Confining the equilibrium size of ¹Σ⁺ in two electrons on charges 1, 3/4 and 1/2 (line)

Two electrons move in the continuum around fixed point charges: X(1), X(2) and X(3) lie on a line in that order, with spacing R. In atomic units Ĥ = h₁ + h₂ + 1/r₁₂ + C/R, with h = −∇²/2 − 1/r_X(1) − (3/4)/r_X(2) − (1/2)/r_X(3). Here C/R is the centres' exact repulsion, so C is (3/8)/1 + (3/4)/1 + (1/2)/2 = 1.375. The point group is C∞v, of whose rotations about the z axis only multiples of 45° are used to sort the states. E(R) is the lowest level in ¹Σ⁺ (totally symmetric). Where is its minimum, with the shape held fixed?

Bounds are rounded outwards (lower ones down, upper ones up), and each chord's constant term comes from its rounded slope. Gaps and percentages come from the printed numbers, and the gaps are rounded up.

At each size, h is replaced by certified lower bounds on its levels, and 1/r₁₂ by the smaller (Q r₁₂ Q)⁻¹ on a set Q of orbital pairs. That is Bazley's lower bound on E, and it also gives a ρ below the next level. A normalized ψ of K correlated Gaussians gives the upper bound λ, with residual r = (Ĥ − λ)ψ. For a shift c that makes Ĥ + c positive, (Ĥ − E)(Ĥ − ρ)/(Ĥ + c) ≥ 0. This weighted form of Temple's inequality puts E within the gap μ(ρ + c)/(ρ − λ) of λ, for a certified μ ≥ ⟨r|(Ĥ + c)⁻¹|r⟩, rounded up far enough to cover the rounding of λ. An uncertified scan with a small basis locates the well and guides the choice of sizes. At R = 1.52, where ρ = −0.595 and c = 3.136:

K | λ | weighted gap
8 | −0.961 | 0.0206·2.541/0.366 ≤ 0.144
16 | −0.9690 | 0.00557·2.541/0.3740 ≤ 0.0379
32 | −0.97122 | 0.00104·2.541/0.37622 ≤ 0.00703
64 | −0.971614 | 0.000121·2.541/0.376614 ≤ 0.000817
128 | −0.9716564 | 1.09×10⁻⁵·2.541/0.3766564 ≤ 0.0000736
256 | −0.97166014 | 1.17×10⁻⁶·2.541/0.37666014 ≤ 0.00000790

The well's lowest upper bound is U = −0.97166014, at R = 1.52. Other sizes, each with its own c, can do with fewer Gaussians where they lie well above that:

R | Bazley | ρ | K | λ | weighted gap | best lower bound L | seconds
0.85 | −0.8352 | −0.211 | 32 | −0.80928 | 0.000737·3.472/0.59828 ≤ 0.00428 | −0.81356 | 7.3
1.27 | −0.9791 | −0.514 | 64 | −0.959840 | 0.000105·2.764/0.445840 ≤ 0.000651 | −0.960491 | 9.3
1.435 | −0.9878 | −0.571 | 128 | −0.9706074 | 1.06×10⁻⁵·2.611/0.3996074 ≤ 0.0000693 | −0.9706767 | 14
1.49 | −0.9894 | −0.587 | 256 | −0.97155786 | 1.13×10⁻⁶·2.571/0.38455786 ≤ 0.00000756 | −0.97156542 | 32
1.506 | −0.9895 | −0.591 | 256 | −0.97164596 | 1.13×10⁻⁶·2.556/0.38064596 ≤ 0.00000759 | −0.97165355 | 31
1.52 | −0.9895 | −0.595 | 256 | −0.97166014 | 1.17×10⁻⁶·2.541/0.37666014 ≤ 0.00000790 | −0.97166804 | 34
1.527 | −0.9892 | −0.596 | 256 | −0.97164613 | 1.12×10⁻⁶·2.544/0.37564613 ≤ 0.00000759 | −0.97165372 | 35
1.545 | −0.9890 | −0.601 | 256 | −0.97154824 | 1.04×10⁻⁶·2.53/0.37054824 ≤ 0.00000711 | −0.97155535 | 33
1.61 | −0.9874 | −0.613 | 128 | −0.9705194 | 1.14×10⁻⁵·2.493/0.3575194 ≤ 0.0000795 | −0.9705989 | 18
1.82 | −0.9785 | −0.649 | 64 | −0.96193 | 0.000140·2.396/0.31293 ≤ 0.00108 | −0.96301 | 9.1
2.5 | −0.9264 | −0.693 | 64 | −0.91536 | 0.000157·2.277/0.22236 ≤ 0.00161 | −0.91697 | 8.3
4.5 | −0.8283 | −0.692 | 8 | −0.817 | 0.0121·2.323/0.125 ≤ 0.225 | −0.8283 | 6.2
9.5 | −0.7954 | −0.669 | 8 | −0.7920 | 0.00481·2.487/0.1230 ≤ 0.0973 | −0.7954 | 5.7

Scaling lengths by R turns R²Ĥ into a kinetic energy plus R times a fixed potential, so R²E is concave and lies above its chords. Between sizes a and b, R²(E − U) is therefore at least its own chord less |U|(R − a)(b − R). Give each size with L > U the reach w = R√((L − U)/|U|), rounded down. By Cauchy–Schwarz, E stays above U between two sizes whose reaches add up to more than the step between them:

R | L − U | w | w + next w, against the step
0.85 | 0.15810014 | 0.342 | 0.478 > 0.42
1.27 | 0.01116914 | 0.136 | 0.1816 > 0.165
1.435 | 0.00098344 | 0.0456 | 0.0603 > 0.055
1.49 | 0.00009472 | 0.0147 | 0.01862 > 0.016
1.506 | 0.00000659 | 0.00392 | —
1.52 | −0.00000790 | no reach | —
1.527 | 0.00000642 | 0.00392 | 0.01992 > 0.018
1.545 | 0.00010479 | 0.016 | 0.0692 > 0.065
1.61 | 0.00106124 | 0.0532 | 0.2242 > 0.21
1.82 | 0.00865014 | 0.171 | 0.764 > 0.68
2.5 | 0.05469014 | 0.593 | 2.313 > 2
4.5 | 0.14336014 | 1.72 | 5.76 > 5
9.5 | 0.17626014 | 4.04 | —

For small R, uniting the centres and dropping the electrons' repulsion (1s², charge 9/4) gives E ≥ −5.0625 + 1.375/R, which is at least −0.48 up to R = 0.3. Its reach there is 0.213, and 0.555 > 0.55 joins it to R = 0.85. Over R ≤ 9.5, then, E is lowest between R = 1.506 and 1.527 (±0.69%), which proves a local minimum. The chords there, rounded down to R²E ≥ 2.22783282 − 2.94261491R and 2.24802991 − 2.95590247R, keep E above −0.9716823 and −0.9716686, so that minimum is in [−0.9716823, −0.97166014]. Reaching R = 9.5 from there costs at least 0.17626014. The minimum is between 0.19041014 and 0.1904323 below separated centres with one 1s electron on a charge 1 and one 1s electron on a charge 3/4 (−1/2 − 9/32 = −0.78125), a depth known to ±0.0058%. Other ways of breaking up, or of changing shape, may lie lower. Bazley's bounds alone first exceed U at R = 0.85 and 2.5, going outwards.